Barta bounds for the 2pπ level of ClNa²⁷⁺ at R = 0.4

An electron in ℝ³ has H = −½Δ − 17/r_A − 11/r_B in atomic units, with A and B fixed 0.4 apart. With ξ = (r_A+r_B)/0.4 and η = (r_B−r_A)/0.4, 2pπ is ρe^(iφ)f(ξ)g(η), in cylindrical ρ and φ, where f has no node and g has no node. We enclose its energy E without any integral.

Bounds are rounded outwards (lower ones down, upper ones up). Gaps come from the printed bounds.

The atomic ψ = ρe^(iφ)exp(−(17/2)r_A) has Hψ/ψ = −289/8 − 11/r_B, which has no floor. With both cusps, ρe^(iφ)exp(−(17/2)r_A − (11/2)r_B) has Hψ/ψ = −205/4 − (187/4)cos θ, where AB subtends θ at the electron, so −98 ≤ E ≤ −9/2.

For E = −(25/2)p², 2r_Ar_B(H−E) acts on fg as the sum of
X = −(ξ²−1)∂² − 4ξ∂ + p²(ξ²−1) − 11.2ξ and Y = −(1−η²)∂² + 4η∂ + p²(1−η²) − 2.4η.
X's lowest eigenvalue α and Y's lowest β grow with p and cancel at 2pπ, so α + β ≥ 0 at some p proves E ≥ −(25/2)p². By Barta's inequality they lie within the ranges of Xf/f and Yg/g for positive trial functions.

From below, take p = 2.24, t = (ξ−1)/(ξ+1) in [0,1), and f = (ξ+1)^(0.5) e^(−2.24ξ)h(t). Then Xf/f has the term (4.48×2.5 − 11.2)ξ = 0, and the rest is −3.24 − 0.75t − [t(1−t)²h″ + (2 − 9.96t − t²)h′]/h. Put h = exp(∫v dt) with v = 0.07. That makes the rest
−3.38 − 0.0577t + 0.0798t² − 0.0049t³,
whose turning and end values are −3.3800 at t = 0, −3.3907 at 0.37 and −3.3628 at 1. So α ≥ −3.391.
Put g = exp(∫v dη) with v = 0.82 + 0.91η − 0.28η². Then Yg/g = 5.0176 − 2.4η − 5.0176η² − (1−η²)(1.5824 + 0.9324η + 0.3689η² − 0.5096η³ + 0.0784η⁴) + 4η(0.82 + 0.91η − 0.28η²)
= 3.4352 − 0.0524η − 0.1641η² + 0.322η³ + 0.2905η⁴ − 0.5096η⁵ + 0.0784η⁶,
whose turning and end values are 3.8800 at η = −1, 3.4149 at −0.53, 3.4386 at −0.12, 3.4109 at 0.44, 3.4257 at 0.81 and 3.4000 at 1. So β ≥ 3.400, α + β ≥ 0.009, and E ≥ −(25/2)(2.24)² ≥ −62.72. Here and below, coefficients are shown rounded, but each step and value uses the exact ones.

From above, take p = 2.23, and f = (ξ+1)^(0.51) e^(−2.23ξ)h(t). Then Xf/f has the term (4.46×2.51 − 11.2)ξ ≤ −0.0054, and the rest is −3.2946 − 0.7701t − [t(1−t)²h″ + (2 − 9.9t − 1.02t²)h′]/h. Put h = exp(∫v dt) with v = 0.07. That makes the rest
−3.4346 − 0.082t + 0.0812t² − 0.0049t³,
whose turning and end values are −3.4346 at t = 0, −3.4560 at 0.53 and −3.4403 at 1. Adding the ξ term's −0.0054, α ≤ −3.440.
Put g = exp(∫v dη) with v = 0.85 + 0.85η − 0.25η². Then Yg/g = 4.9729 − 2.4η − 4.9729η² − (1−η²)(1.5725 + 0.945η + 0.2975η² − 0.425η³ + 0.0625η⁴) + 4η(0.85 + 0.85η − 0.25η²)
= 3.4004 + 0.055η − 0.2979η² + 0.37η³ + 0.235η⁴ − 0.425η⁵ + 0.0625η⁶,
whose turning and end values are 3.4000 at η = −1, 3.2217 at −0.74, 3.4034 at 0.12, 3.4003 at 0.38, 3.4169 at 0.83 and 3.4000 at 1. So β ≤ 3.417, α + β ≤ −0.023, and E ≤ −(25/2)(2.23)² ≤ −62.16.

At p = 2.24, α's floor −3.391 becomes −3.99 without the coefficient 0.07. At p = 2.24, β's floor 3.400 becomes 0.12 without the coefficient 0.82, −0.24 without the coefficient 0.91 and 2.76 without the coefficient −0.28. Without (ξ+1)^(0.5), Xf/f would fall like −2.24ξ and give no bound.

Tuning p and the polynomials in the two exponents, of the listed degrees in t and η, gives these bounds on E. It starts from a fit to the finite-difference results below. The slack is how far the floors lie under α and β at the true p.
degrees | lower | upper | gap/(−E) | slack under α, β | time
0, 0 | −133 | −52 | 130% | 0.6, 6 | 5 ms
0, 1 | −98.1 | −58.9 | 63% | 0.6, 3 | 60 ms
1, 2 | −64.0 | −61.5 | 4.0% | 0.0009, 0.2 | 0.2 s
1, 3 | −62.60 | −62.36 | 0.38% | 0.0009, 0.01 | 0.1 s
2, 4 | −62.59 | −62.43 | 0.26% | 5×10⁻⁵, 0.01 | 0.2 s
3, 6 | −62.5199 | −62.5138 | 0.0098% | <10⁻⁶, 0.0007 | 0.2 s
4, 8 | −62.51609 | −62.51587 | 0.00035% | <10⁻⁶, 1×10⁻⁵ | 0.3 s

Finite differences, uncertified, give E ≈ −62.5160 and α = −β ≈ −3.412. At degree 3, the best Yg/g touches its floor at −0.54 (weight 0.16), 0.43 (weight 0.71) and 1.00 (weight 0.13), the weights being the Lagrange multipliers of the search for the highest floor. As a distribution these have ⟨η⟩ = 0.35 and ⟨η²⟩ = 0.31, against the true 0.35 and 0.30.